An electron around a charged core in a spherical shell with Robin walls: local-energy bounds

In effective atomic units, H = −½∇² − 1/r acts in the 3D continuum region 1 < r < 2, with ∂ψ/∂r = 2ψ at r = 1 and ∂ψ/∂r = ½ψ at r = 2. Bound E, the lowest level with ℓ = 2, from both sides. Levels are counted within that sector.

Bounds, including intermediate ones, are rounded outwards (lower ones down, upper ones up). Gaps and shortfalls come from the printed numbers.

Since −1/r ≥ −1, and the lowest level without it is at least 0.7918, E ≥ −0.2082.

Put r = 1 + x and write the radial function as f(x)/r. On 0 < x < 1,
  Hf = [−(1 + 2x + x²)f″ + (4 − 2x)f]/(2 + 4x + 2x²).
The boundary conditions are f′(0) = 3f(0) and f′(1) = f(1). If f > 0 inside, E lies between the extremes of the local energy e = Hf/f (Barta).

Degree 2 allows:
  f = 1 + 3x + x²,
  f′ = 3 + 2x,
  f″ = 2,
  e = (1 + 3x − 2x² − x³)/(1 + 5x + 8x² + 5x³ + x⁴).
Expand both polynomials in x^j(1 − x)^(4 − j):
j | numerator | denominator | ratio
0 | 1 | 1 | 1.000
1 | 7 | 9 | 0.778
2 | 13 | 29 | 0.448
3 | 8 | 40 | 0.200
4 | 1 | 20 | 0.050
The denominators are positive, so f has no other zero and e is a weighted mean of the ratios. Rows 4 and 0 prove 0.050 ≤ E ≤ 1.000.

Degree 5 does better:
  f = 26 + 78x + 47x² + 3x³ − 13x⁴ + 3x⁵,
  f′ = 78 + 94x + 9x² − 52x³ + 15x⁴,
  f″ = 94 + 18x − 156x² + 60x³,
  e = (5 + 27x + 29x² + 76x³ − 11x⁴ − 11x⁵ − 3x⁶)/(26 + 130x + 229x² + 175x³ + 40x⁴ − 20x⁵ − 7x⁶ + 3x⁷).
Expand both polynomials in x^j(1 − x)^(7 − j):
j | numerator | denominator | ratio
0 | 5 | 26 | 0.1923
1 | 62 | 312 | 0.1987
2 | 296 | 1555 | 0.1904
3 | 801 | 4180 | 0.1916
4 | 1298 | 6540 | 0.1985
5 | 1212 | 5936 | 0.2042
6 | 588 | 2880 | 0.2042
7 | 112 | 576 | 0.1944
Rows 2 and 5, rounded outwards, prove 0.1903 ≤ E ≤ 0.2042. Subdivision sharpens that to 0.1923 ≤ E ≤ 0.2013, with e least at x = 0.

The next level in the sector is Δ ≈ 7.14 higher. Polynomials fitted to flatten e about a numerical solution's energy, checked exactly, give:
degree | lower | upper | gap/Δ | seconds
4 | 0.184 | 0.213 | 0.0041 | 0.006
6 | 0.19805 | 0.19906 | 1.4e-4 | 0.009
8 | 0.198539 | 0.198600 | 8.5e-6 | 0.01
10 | 0.1985679 | 0.1985711 | 4.5e-7 | 0.02

At E ≈ 0.1986 the eigenfunction's series begins 1 + 3x + 1.80x² + 0.135x³ − 0.626x⁴ + 0.424x⁵, and f/26 begins 1 + 3x + 1.81x² + 0.115x³ − 0.5x⁴ + 0.115x⁵. The printed f of degree 5 has ⟨r⟩ ≈ 1.717, against 1.717 for the eigenfunction (both uncertified). Its bounds are 0.0013 Δ apart, while its mean energy is only 3.4e-8 Δ above E (from unrounded values). The comparison bound falls short of the best upper bound by 0.057 Δ (potential's minimum).

The sector's lowest level of H + g/r is concave in g, with slope ⟨1/r⟩. Local-energy bounds put it above 0.258001 at g = 0.1, above 0.139113 at g = −0.1 and below 0.198570 at g = 0. The two chords give 0.59431 ≤ ⟨1/r⟩ ≤ 0.59457.